Raising a lower bound a few operators at a time: 4 electrons in 4 orbitals of Cu(CN)H⁺

Cu(CN)H⁺, linear at the metal. Bond lengths in Å: Cu–C 1.83; Cu–H 1.51. We keep 4 electrons in 4 atom-centred combinations of RHF/def2-SVP orbitals, and freeze the other 38. They are 1 = dz²(Cu→H), 2 = s(H), 3 = sp(C), 4 = s(Cu).

Let a_p and b_p remove an up and a down electron from orbital p, and E_pq = a_p†a_q + b_p†b_q. Then H = Σ h_pq E_pq + ½ Σ (pq|rs) (E_pq E_rs − δ_qr E_ps) is defined by these rounded integrals, with h_pq = h_qp and (pq|rs) = (qp|rs) = (rs|pq). Any others are set to zero. That can drop small repulsion integrals, apart from their mean field, which we add to h. With that and the rounding, this H is only a model of the active space. Energies are in millihartree.
h11 = −2305, h22 = −1679, h33 = −1954, h44 = −1481, h12 = −117, h13 = −153, h14 = 233, h23 = 65, h24 = −138, h34 = −158
(11|11) = 976, (11|22) = 372, (11|33) = 375, (11|44) = 397, (22|22) = 699, (22|33) = 203, (22|44) = 266, (33|33) = 685, (33|44) = 282, (44|44) = 302
(12|12) = 14, (13|13) = 12, (14|14) = 31, (23|23) = 4, (24|24) = 6, (34|34) = 8
(11|12) = −35, (11|13) = −34, (11|14) = −139, (11|23) = −6, (11|24) = 25, (11|34) = 25, (22|12) = 28, (22|13) = −21, (22|14) = −11, (22|23) = 19, (22|24) = 8, (22|34) = −12, (33|12) = −17, (33|13) = 37, (33|14) = −16, (33|23) = 16, (33|24) = −14, (33|34) = 6, (44|12) = −3, (44|13) = −4, (44|14) = −29, (44|23) = −5, (44|24) = 6, (44|34) = 9
(12|13) = −2, (12|14) = 11, (12|24) = 3, (12|34) = −4, (13|14) = 9, (13|24) = −5, (13|34) = 3, (14|24) = −4, (14|34) = −5, (23|24) = −2, (23|34) = −3, (24|34) = −2

E₀ is the lowest energy of this finite-basis H for 4 electrons with total spin 0. ⟨H⟩ is linear in the moments γ_pq = ⟨E_pq⟩ and Γ(pq|rs) = ⟨E_pq E_rs⟩ − δ_qr γ_ps, the spin-free one- and two-electron reduced density matrices (RDMs). As H is real, we can take the state to be real, with γ_pq = γ_qp and Γ(pq|rs) = Γ(rs|pq) = Γ(qp|sr). Minimizing ⟨H⟩ over all values of the moments that meet a chosen set of necessary conditions is a semidefinite program, and gives a lower bound (the variational 2-RDM method, or bootstrap).

Our operators are the excitations E_pq, the triplet excitations M_pq = √6 b_p†a_q, the singlet pairs S_pq = b_q a_p + b_p a_q, the triplet pairs T_pq = √6 a_q a_p, the hole pairs S† and T†, and c_p = √2 a_p and c†. The square roots only clear fractions. Averaging a state over all directions of its spin leaves γ and Γ unchanged, so we always do so, for trial states too. Then γ and Γ determine the averages of our operators' products. Normal ordering gives
⟨S_pq†S_rs⟩ = Γ(pr|qs) + Γ(ps|qr)
⟨T_pq†T_rs⟩ = Γ(pr|qs) − Γ(ps|qr)
For holes, add 2δ_pq w_rs + 2δ_rs w_pq − δ_ps w_rq − δ_rq w_ps to each Γ(pq|rs), where w = δ − γ.

The N-representability conditions that we impose are:
- Sum rules, two for the number of electrons and one for the total spin: Σ γ_pp = 4, Σ_r Γ(pq|rr) = 3γ_pq and Σ_r Γ(pr|rq) = 0.
- Box bounds: 0 ≤ γ_pp ≤ 2, 0 ≤ Γ(pp|qq) ≤ 4, and any other γ is within ±1 and Γ within ±2.
- ⟨A†A⟩ ≥ 0 for each single operator A above.
- The square O†O has ⟨O†O⟩ ≥ 0 for every real combination O of the operators in a chosen basis, so that their moment matrix ⟨A†B⟩ is positive semidefinite. It has a block for each type of operator, and the constant 1 counts as type E. Complete blocks give the P (S, T), Q (S†, T†) and G (E, M) conditions.

This H is small enough to diagonalize, so we do that first. To make a trial state, we take the main kets of the exact lowest state, and optimize and round their amplitudes. This trial state, which we don't normalize, gives an upper bound. In its kets, pq creates the singlet pair a_p†b_q† + a_q†b_p†, and pp creates a_p†b_p†.
ψ = 50|12 33⟩ + 33|11 33⟩ − 24|11 23⟩ + 23|12 34⟩ − 14|24 33⟩ + 11|22 33⟩ − 9|11 24⟩ + 9|11 34⟩ + 9|13 22⟩ + 8|14 23⟩ − 6|33 44⟩ − 5|13 44⟩ + 4|11 22⟩ + 4|12 44⟩ + 4|14 33⟩ + 4|23 44⟩ + 2|14 22⟩ + 2|22 34⟩
Its energy is U ≈ −6104.864, and its correlation energy, counted from the determinant of its most occupied natural orbitals, is 112. The orbitals hold 1.20, 0.90, 1.64 and 0.27 electrons, each rounded separately. By the gap we mean U minus the lower bound, and by a gain or loss a rise or fall of the lower bound. We also solve with complete blocks beforehand, and use that bound and E₀ to judge our progress and decide when to stop.

We start from an empty basis, and add 41 operators by a quick search that, after each solve, takes the candidate with the highest estimated gain per operator. That gives this basis:
Complete blocks: c
Block E: all but E23, E32 and E44
Block M: M12, M14
Block S: all but S12 and S13
Block S†: all but S24†
Block T: T12, T23
Block T†: T14†, T24†
The bound is then −6125.73.

At each step we look for single operators or small groups that would rule out the current minimizer, and shortlist them, mainly by cheap estimates that use ψ. We try each candidate by solving again, and keep the one that raises the bound most per operator. Those that we show or work through are picked afterwards: the winner, and a sample that favours large gains and violations. Choices are made before rounding, and ties or very near ties are broken arbitrarily. Gains, losses and computed bounds follow from the rounded gaps, so a very small gain or loss shows as zero. Moments, matrix entries, weights and other diagnostics are each rounded from unrounded values, so they can disagree in the last digits, or show as zero when small. Numbers are computed in floating point unless they are called proved. Proved bounds are rounded outwards, and the windows between them come from the printed numbers, as do percentages. By the minimizer we mean the optimal moments, taken near their analytic centre if they aren't unique.

The dual solution is a certificate: it writes ⟨H⟩ as the bound plus nonnegative terms, such as weighted squares. A term's slack is its value in ψ, so the slacks add up to the gap and show where the bound, or ψ, falls short. In a tight certificate, an operator's square can therefore have a large weight only if the operator nearly annihilates ψ. A certificate's split into squares isn't unique, so squares that we quote in different places can come from different splits. If a square averages to −v at the minimizer, forcing it up to zero should raise the bound by about kv²/2, where k is its stiffness. A new operator often gains more than that, since it allows other squares too. One extra solve gives the stiffness of every square: 1/k = gᵀ(∇²Φ)⁻¹g, where g is the gradient of that average with respect to the independent moments, and Φ = −μ Σ log det is the interior-point solver's barrier, summed over the blocks and scalar inequalities, at the central path's point with μ = gap/200.

Step 1. The gap is 20.87. We try 20 candidates, and show 9.
Slack in each block or other part of the certificate, leaving out any that rounds to zero: E 8.7, S 4.2, S† 5.3, c 2.7.
Terms with most slack, taking at most one from each block: the square of E22 − 0.63 E11 − 0.57 E33 + 1.28 + … with weight 27 has 5; the square of S33† + 0.56 S22† + 0.51 S11† + 0.47 S34† + … with weight 44 has 3.9.
The off-diagonal moments that lower the minimizer's energy most, relative to ψ, are γ24 = 0.01 (−0.05 in ψ; coefficient −276 in ⟨H⟩, counting every term with this moment), γ13 = 0.45 (0.41 in ψ; coefficient −306 in ⟨H⟩), Γ(11|34) = 0.54 (0.62 in ψ; coefficient 50 in ⟨H⟩) and γ12 = 0.561 (0.550 in ψ; coefficient −234 in ⟨H⟩).
add | lowest eigenvector of the enlarged matrix | eigenvalue −v | eigenvector's square in ψ | k | kv²/2 | gain
E23 | 0.6 E24 − 0.5 E22 − 0.4 E23 + 0.3 E14 + … | −0.11 | 0.015 | 1.0 | 0.01 | 9.28
M13, M22 | 0.7 M14 − 0.6 M12 − 0.3 M13 − 0.3 M22 | −0.15 | 0.052 | 75 | 0.84 | 1.25
M13, M22, M41 | 0.6 M14 − 0.6 M12 − 0.3 M22 − 0.3 M13 + … | −0.19 | 0.027 | 71 | 1.3 | 1.72
M23, M34 | M34 − 0.3 M23 + 0.1 M12 + 0.08 M14 | −0.048 | 0.17 | 18 | 0.02 | 0.05
S12 | 0.5 S24 − 0.5 S22 + 0.5 S12 − 0.3 S34 + … | −0.24 | 0.021 | 240 | 6.9 | 11.05
S24† | 0.7 S33† + 0.5 S24† + 0.4 S12† + 0.3 S22† + … | −0.25 | 0.060 | 6.9 | 0.22 | 6.93
T14 | 0.9 T12 + 0.5 T23 − 0.1 T14 | −0.0086 | 0.030 | 570 | 0.02 | 0.02
T14, T34 | 0.7 T12 + 0.6 T34 + 0.4 T23 − 0.3 T14 | −0.16 | 0.007 | 86 | 1.1 | 1.32
T12† | 0.9 T12† + 0.4 T24† + 0.3 T14† | −0.045 | 0.0076 | 610 | 0.62 | 0.67
We keep S12, which takes a singlet pair from dz²(Cu→H) and s(H). To see why S24 and S12 go together, note that S24|24 33⟩ = S12|12 33⟩. These kets have amplitudes −14 and 50 in ψ, so they cancel in S24 + 0.28 S12. Its square averages to 0.16 in ψ, against 0.31 for S24 alone. The new certificate has S12 in the square of S24 − 0.92 S22 + 0.53 S12 − 0.48 S23 + …, with weight 38, and its cross terms with S12 supply −19 of the coefficient −42 of Γ(13|22) in ⟨H⟩.

Step 2. The gap is 9.82. We try 18 candidates, and show 9.
The minimizer has γ24 = 0.07 (−0.05 in ψ; coefficient −276 in ⟨H⟩) and γ44 = 0.32 (0.27 in ψ). For A = T34†, B = T23†, C = T14† and D = T24†,
⟨A†A⟩ = 6 − 3γ33 − 3γ44 + Γ(33|44) − Γ(34|43) = 0.65
⟨A†B⟩ = 3γ24 + Γ(23|34) − Γ(24|33) = 0.03, ⟨B†B⟩ = 6 − 3γ22 − 3γ33 + Γ(22|33) − Γ(23|32) = 0.55
⟨A†C⟩ = −3γ13 + Γ(13|44) − Γ(14|43) = −1.15, ⟨B†C⟩ = Γ(12|43) − Γ(13|42) = 0.34, ⟨C†C⟩ = 6 − 3γ11 − 3γ44 + Γ(11|44) − Γ(14|41) = 2.06
⟨A†D⟩ = −3γ23 + Γ(23|44) − Γ(24|43) = 0.87, ⟨B†D⟩ = −3γ34 + Γ(22|34) − Γ(23|42) = −0.88, ⟨C†D⟩ = −3γ12 + Γ(12|44) − Γ(14|42) = −1.41, ⟨D†D⟩ = 6 − 3γ22 − 3γ44 + Γ(22|44) − Γ(24|42) = 2.34
So O = A − 0.7B + 0.4C − 0.4D has ⟨O†O⟩ = −0.27, against 0.021 in ψ.
Adding T23† and T34† would give the enlarged matrix the lowest eigenvalue −0.15, whose eigenvector's square has stiffness 270, which suggests a gain of 3.0. They gain 2.95, and separately they gain 0.00 and 0.07.
Other candidates:
add | eigenvector | −v | in ψ | k | kv²/2 | gain
E32 | 0.7 E32 − 0.5 E34 + 0.3 E33 − 0.3 E31 + … | −0.12 | 0.009 | 1.3 | 0.01 | 5.52
M21, M22, M23 | 0.7 M21 − 0.5 M23 − 0.4 M14 − 0.3 M22 + … | −0.040 | 0.090 | 0.21 | <0.01 | 0.00
S13 | 0.5 S13 − 0.4 S11 − 0.4 S33 + 0.4 S34 + … | −0.14 | 0.016 | 0.21 | <0.01 | 5.02
S24† | 0.6 S22† + 0.5 S12† + 0.4 S24† + 0.3 S33† + … | −0.14 | 0.020 | 68 | 0.67 | 4.50
T14 | 0.8 T12 + 0.5 T23 − 0.3 T14 | −0.062 | 0.067 | 480 | 0.92 | 1.33
T24 | 0.7 T24 − 0.6 T12 − 0.5 T23 | −0.063 | 0.0069 | 1300 | 2.6 | 2.29
T13†, T23† | 0.9 T13† + 0.4 T23† + 0.3 T14† + 0.2 T24† | −0.052 | 0.0059 | 0.18 | <0.01 | 0.10
T13†, T34† | 0.7 T13† + 0.6 T34† + 0.5 T14† + … | −0.063 | 0.0064 | 110 | 0.22 | 2.29
We keep E32, which moves an electron from s(H) to sp(C).

Step 3. The gap is 4.30. We try 16 candidates, and show 6.
(a) The minimizer has γ13 = 0.437 (0.409 in ψ; coefficient −306 in ⟨H⟩) and Γ(11|34) = 0.55 (0.62 in ψ; coefficient 50 in ⟨H⟩). For A = T34†, B = T13†, C = T14† and D = T12†,
⟨A†A⟩ = 6 − 3γ33 − 3γ44 + Γ(33|44) − Γ(34|43) = 0.597
⟨A†B⟩ = 3γ14 + Γ(13|34) − Γ(14|33) = 0.233, ⟨B†B⟩ = 6 − 3γ11 − 3γ33 + Γ(11|33) − Γ(13|31) = 0.158
⟨A†C⟩ = −3γ13 + Γ(13|44) − Γ(14|43) = −1.084, ⟨B†C⟩ = −3γ34 + Γ(11|34) − Γ(13|41) = −0.502, ⟨C†C⟩ = 6 − 3γ11 − 3γ44 + Γ(11|44) − Γ(14|41) = 2.021
⟨A†D⟩ = Γ(13|24) − Γ(14|23) = 0.037, ⟨B†D⟩ = −3γ23 + Γ(11|23) − Γ(12|31) = −0.002, ⟨C†D⟩ = −3γ24 + Γ(11|24) − Γ(12|41) = −0.153, ⟨D†D⟩ = 6 − 3γ11 − 3γ22 + Γ(11|22) − Γ(12|21) = 0.21
So O = A + 0.8B + 0.8C + 0.3D has ⟨O†O⟩ = −0.046, against 0.033 in ψ.
Adding T12†, T13† and T34† would give eigenvalue −0.031 and stiffness 1400, so we expect 0.67. They gain 0.72, though none of them helps alone.
(b) The minimizer has γ22 = 0.925 (0.896 in ψ) and γ24 = −0.01 (−0.05 in ψ; coefficient −276 in ⟨H⟩). For A = S22†, B = S12† and C = S24†,
⟨A†A⟩ = 4 − 4γ22 + 2Γ(22|22) = 0.481
⟨A†B⟩ = −2γ12 + 2Γ(12|22) = −0.731, ⟨B†B⟩ = 2 − γ11 − γ22 + Γ(11|22) + Γ(12|21) = 1.29
⟨A†C⟩ = −2γ24 + 2Γ(22|24) = −0.139, ⟨B†C⟩ = −γ14 + Γ(12|24) + Γ(14|22) = −0.36, ⟨C†C⟩ = 2 − γ22 − γ44 + Γ(22|44) + Γ(24|42) = 1.12
So O = A + 0.6B + 0.3C has ⟨O†O⟩ = −0.044, against 0.024 in ψ.
Adding S24† would give eigenvalue −0.054 and stiffness 970, so we expect 1.4. It gains 2.07.
Gains from other candidates: E23 → 1.28; S13 → 1.27; T24 and T34 → 0.30; T23† and T34† → 0.22.
We keep S24†, which puts a singlet pair into s(H) and s(Cu).

Step 4. The gap is 2.227. We try 13 candidates.
Terms with most slack: the square of E11 − 0.46 E13 − 0.37 E12 − 1 + … with weight 156 has 0.5; the square of S33† + 0.5 S13† + 0.4 S34† + 0.16 S11† + … with weight 99 has 0.5.
As a check, we then solve for each operator not yet in block E, with these gains: E23 → 0.100; E44 → 0.000.
And for each not yet in block S: S13 → 0.243.
And for each not yet in block T†: T12† → 0.001; T13† → 0.000; T23† → 0.000; T34† → 0.000.
The best of these is also the best of our candidates. We keep S13, which takes a singlet pair from dz²(Cu→H) and sp(C).

Step 5. The gap is 1.984. We try 11 candidates, and show 5.
Slack by part: E 0.50, S 0.68, S† 0.80.
The minimizer has Γ(12|31) = 0.375 (0.357 in ψ; coefficient −4 in ⟨H⟩) and Γ(13|24) = 0.006 (−0.002 in ψ; coefficient −10 in ⟨H⟩). For A = T12, B = T34, C = T24 and D = T13,
⟨A†A⟩ = Γ(11|22) − Γ(12|21) = 0.5184
⟨A†B⟩ = Γ(13|24) − Γ(14|23) = 0.0227, ⟨B†B⟩ = Γ(33|44) − Γ(34|43) = 0.2050
⟨A†C⟩ = Γ(12|24) − Γ(14|22) = −0.2708, ⟨B†C⟩ = Γ(23|44) − Γ(24|43) = −0.0377, ⟨C†C⟩ = Γ(22|44) − Γ(24|42) = 0.154
⟨A†D⟩ = Γ(11|23) − Γ(12|31) = −0.8685, ⟨B†D⟩ = Γ(13|34) − Γ(14|33) = 0.4598, ⟨C†D⟩ = Γ(12|34) − Γ(14|32) = 0.372, ⟨D†D⟩ = Γ(11|33) − Γ(13|31) = 2.661
So O = A − 0.9B + 0.5C + 0.4D has ⟨O†O⟩ = −0.0061, against 0.0042 in ψ.
Adding T13, T24 and T34 would give eigenvalue −0.0034 and stiffness 8800, so we expect 0.051. They gain 0.062, though none of them helps alone.
Other candidates:
add | eigenvector | −v | in ψ | k | kv²/2 | gain
E23 | 0.5 E22 − 0.5 E24 − 0.4 E11 + 0.3 E23 + … | −0.0010 | 0.0016 | 33000 | 0.017 | 0.070
M21, M24, M34 | 0.8 M34 − 0.5 M24 + 0.2 M21 + 0.2 M14 + … | −0.0069 | 0.012 | 740 | 0.018 | 0.018
T12†, T13†, T34† | 0.7 T12† − 0.5 T34† + 0.4 T13† + 0.3 T24† + … | −0.0034 | 0.0016 | 8800 | 0.051 | 0.062
T12†, T34† | 0.8 T12† − 0.4 T34† + 0.3 T24† + 0.09 T14† | −0.0010 | 0.0027 | 9800 | 0.005 | 0.007
We keep E23, which moves an electron from sp(C) to s(H).

Step 6. The gap is 1.914. We try 10 candidates, and show 5.
Gains from some candidates: M21, M24 and M34 → 0.009; M21, M24, M34 and M41 → 0.093; T13, T24 and T34 → 0.042; T12† and T13† → 0.006; T12† and T23† → 0.003.
A larger group can help where its members can't. So when progress is slow, we may also add many of a block's operators at once, and repeatedly drop those that the certificate needs least. Of the groups along the way that are small enough for one step (never over 14) and keep over 15% of the gain that the pruning starts with, we take the one that gains most per operator. Blocks that are hardly violated or lack fewer than four operators are left out. A dash means that the operators added gain too little to be worth pruning, or that pruning left no such group.
block | lowest eigenvalue if complete | missing operators | gain from all | group left by pruning | its gain | per operator
M | −0.051 | 14 | 0.627 | M31, M32, M33, M34, M41 | 0.297 | 0.059
T | −0.0027 | 4 | 0.060 | T13, T14, T24, T34 | 0.060 | 0.015
T† | −0.0027 | 4 | 0.060 | T12†, T13†, T23†, T34† | 0.060 | 0.015
We keep M31, M32, M33, M34 and M41.

With 10 operators added, the bound is −6106.481 and the gap is 1.617. We stop here, because little is left to gain in this way.

To judge what completing one block would gain, we can add up kv²/2 over the negative eigenvectors that it would have at the last minimizer:
block | lowest eigenvalue | Σ kv²/2 | gain
E | 0 | 0 | 0.000
M | −0.037 | 0.15 | 0.330
T | −0.0029 | 0.037 | 0.035
T† | −0.0029 | 0.037 | 0.035
Completing every block, which gives all of P, Q and G, would leave a gap of 1.237. Adding the T1 and T2 conditions as well, ⟨O†O + OO†⟩ ≥ 0 for every cubic O, would leave 0.234.

To see which of the first 5 choices still matter, we take each out of the final basis in turn:
operators | gain when added | loss if removed now
S12 | 11.05 | 0.632
E32 | 5.52 | 0.099
S24† | 2.07 | 0.570
S13 | 0.243 | 0.210
E23 | 0.070 | 0.065

The sum-of-squares certificate for the conditions that we chose, rounded to rational numbers and verified in exact arithmetic, proves E₀ ≥ −6106.481. These are some of its main squares:
weight | operator | slack
144 | E11 − 0.42 E13 − 0.39 E41 − 1.36 + … | 0.30
103 | S34 − 0.52 S33 − 0.43 S23 + 0.36 S13 + … | 0.10
64 | E22 + 0.45 E12 + 0.24 E23 − 0.71 + … | 0.12
54 | S22 + 0.47 S23 − 0.36 S24 − 0.36 S12 + … | 0.15
52 | S22† + 0.62 S12† + 0.38 S24† + 0.28 S14† + … | 0.03
19 | S11 − 0.86 S13 − 0.53 S12 + 0.4 S24 + … | 0.16
The operator S34 − 0.3 S33 takes an electron from the antibonding combination of s(Cu) and sp(C), φ4 − 0.3φ3 (where φ_p is orbital p), which holds only 0.09 electrons. So its square averages to only 0.069 in ψ, against 0.38 for S34 alone.
Note that E22|12 33⟩ = |12 33⟩. So this ket of ψ is annihilated by E22 − 1. Its square averages to 0.17 in ψ, against 1.0 for E22 alone.
Note that S22|22 33⟩ = S12|12 33⟩. These kets have amplitudes 11 and 50 in ψ, so they cancel in S22 − 0.22 S12. Its square averages to 0.044 in ψ, against 0.12 for S22 alone.

With the trial state, we have proved −6106.481 ≤ E₀ ≤ −6104.863, a window of 1.618, or 1.4% of ψ's correlation energy. Our earlier diagonalization gave E₀ ≈ −6105.097, so the lower bound is off by 1.384 and the upper by 0.234.